The order of the levels of a one-electron model of Tb²⁺

In the continuum in three dimensions, H = −½∇² + V(r) in atomic units, with V(r) = −(3 + 62/(1 + 4.1(e^(1.4r) − 1)))/r. The parameters are round model values. A level's label starts with its number of radial nodes plus ℓ + 1. In what order do the bound levels come, as 63 spin-½ particles fill them, and how short a proof does each step have?

Bounds are rounded outwards (lower ones down, upper ones up), and each staircase's heights away from the curve that it bounds, sometimes with an extra margin. Gaps between levels come from the printed numbers.

At a fixed energy ε, w = √r times the radial function obeys w″ = Qw in the variable ln r, with Q = (ℓ + ½)² + 2r²(V − ε). By Sturm's theorem its zeros count the sector's levels below ε, and raising Q can only remove zeros. So a staircase above Q can prove that one level is below ε, and a staircase below Q that the next is above. The table lists consecutive levels from a validated integration, leaving out the deepest, with the running number of states. It then gives the gap to the next level, between the middles of their intervals and relative to the lower one's binding energy, a separating ε, and the fewest steps found for the two staircases, with at most 60 each and round radii.

level | E between | states | gap | ε | steps
3d | −44.26 and −44.25 | 28 | 69% | −29 | 8 + 11
4s | −13.55 and −13.54 | 30 | 17% | – | none found
4p | −11.18 and −11.17 | 36 | 39% | −9 | 34 + 18
4d | −6.857 and −6.856 | 46 | 61% | −5 | 20 + 18
5s | −2.697 and −2.696 | 48 | 26% | – | none found
5p | −1.989 and −1.988 | 54 | 16% | – | none found
4f | −1.663 and −1.662 | 68 | 44% | −1.3 | 22 + 17
5d | −0.9253 and −0.9252 | 78 | 20% | – | none found
6s | −0.7424 and −0.7423 | 80 | 21% | – | none found
6p | −0.5829 and −0.5828 | 86 | – | – | –
In this model the 63 particles leave five places free in 4f.

Two of these pairs of staircases are written out below. On a step of height ±k², let a be k times its length in ln r. Then y = w′/w becomes k(y + k tanh a)/(k + y tanh a) for +k², and k(y − k tan a)/(k + y tan a) for −k². A finite first step starts w at y = k, and the last step adds a zero if it's entered with y < −k. A wall is an infinitely high step, which starts w at zero or ends the count. Each row gives the radius where a step ends, its height (proved in interval arithmetic), a, the new y and the zeros so far. The proof itself uses unrounded a and y.

For 3d < −29, Q = 6.25 − 6r + 58r² − 1240r/(41e^(1.4r) − 31), and a staircase above Q must give at least one zero:
r | height | a | y | zeros
0.05 | 6.26 | – | 2.502 | 0
0.081 | 1.32 | 0.5543 | 1.469 | 0
0.11 | −0.58 | 0.2331 | 0.8837 | 0
0.145 | −1.81 | 0.3717 | 0.2861 | 0
0.27 | −2.75 | 1.031 | −1.927 | 0
0.38 | 0.2 | 0.1528 | −5.363 | 0
0.66 | 16.24 | 2.225 | 4.753 | 1
∞ | wall | – | – | 1

For 4s > −29, Q = 0.25 − 6r + 58r² − 1240r/(41e^(1.4r) − 31), and a staircase below Q must give at most three zeros:
r | height | a | y | zeros
0.00115 | 0.1 | – | 0.3162 | 0
0.0032 | −0.16 | 0.4094 | 0.1062 | 0
0.0058 | −0.48 | 0.4120 | −0.1842 | 0
0.0094 | −0.91 | 0.4606 | −0.7272 | 0
0.016 | −1.65 | 0.6832 | −3.288 | 0
0.045 | −4.31 | 2.147 | −0.02663 | 1
0.066 | −5.76 | 0.9192 | −3.220 | 1
0.37 | −9.31 | 5.260 | 0.6536 | 3
0.47 | −6.16 | 0.5938 | −0.8675 | 3
0.6 | −1.86 | 0.3330 | −1.717 | 3
∞ | 5.89 | – | k ≈ 2.427 | 3

For 4d < −5, Q = 6.25 − 6r + 10r² − 1240r/(41e^(1.4r) − 31), and a staircase above Q must give at least two zeros:
r | height | a | y | zeros
0.037 | 6.26 | – | 2.502 | 0
0.057 | 2.28 | 0.6525 | 1.727 | 0
0.072 | 0.67 | 0.1912 | 1.345 | 0
0.087 | −0.35 | 0.1120 | 1.018 | 0
0.1 | −1.24 | 0.1551 | 0.7388 | 0
0.115 | −1.92 | 0.1937 | 0.4228 | 0
0.135 | −2.61 | 0.2590 | −0.004968 | 0
0.155 | −3.41 | 0.2551 | −0.4869 | 0
0.185 | −4.08 | 0.3574 | −1.364 | 0
0.29 | −4.88 | 0.9930 | −89.67 | 0
0.48 | −6.4 | 1.275 | 0.8502 | 1
0.56 | −5.78 | 0.3706 | −0.07382 | 1
0.64 | −4.92 | 0.2962 | −0.7584 | 1
0.72 | −3.86 | 0.2314 | −1.344 | 1
0.81 | −2.46 | 0.1847 | −1.949 | 1
0.92 | −0.5 | 0.09004 | −2.679 | 1
1.05 | 2.14 | 0.1934 | −3.690 | 1
1.3 | 8.1 | 0.6078 | −7.237 | 1
2.05 | 32.31 | 2.589 | 6.244 | 2
∞ | wall | – | – | 2

For 5s > −5, Q = 0.25 − 6r + 10r² − 1240r/(41e^(1.4r) − 31), and a staircase below Q must give at most four zeros:
r | height | a | y | zeros
0.0011 | 0.1 | – | 0.3162 | 0
0.0027 | −0.1 | 0.2840 | 0.1733 | 0
0.0043 | −0.3 | 0.2549 | 0.02830 | 0
0.0059 | −0.5 | 0.2237 | −0.1314 | 0
0.0076 | −0.7 | 0.2118 | −0.3222 | 0
0.011 | −1.1 | 0.3878 | −0.8583 | 0
0.018 | −1.9 | 0.6788 | −3.959 | 0
0.042 | −4.2 | 1.736 | 0.6610 | 1
0.056 | −5.3 | 0.6623 | −0.9267 | 1
0.074 | −6.5 | 0.7106 | −4.541 | 1
0.14 | −9.6 | 1.975 | 0.6091 | 2
0.185 | −10.9 | 0.9202 | −3.001 | 2
0.74 | −12.8 | 4.960 | 2.584 | 4
0.89 | −9.6 | 0.5719 | 0.3837 | 4
1.05 | −7.1 | 0.4405 | −0.8170 | 4
1.25 | −3.9 | 0.3443 | −1.791 | 4
1.55 | 0.8 | 0.1924 | −2.616 | 4
∞ | 9.1 | – | k ≈ 3.017 | 4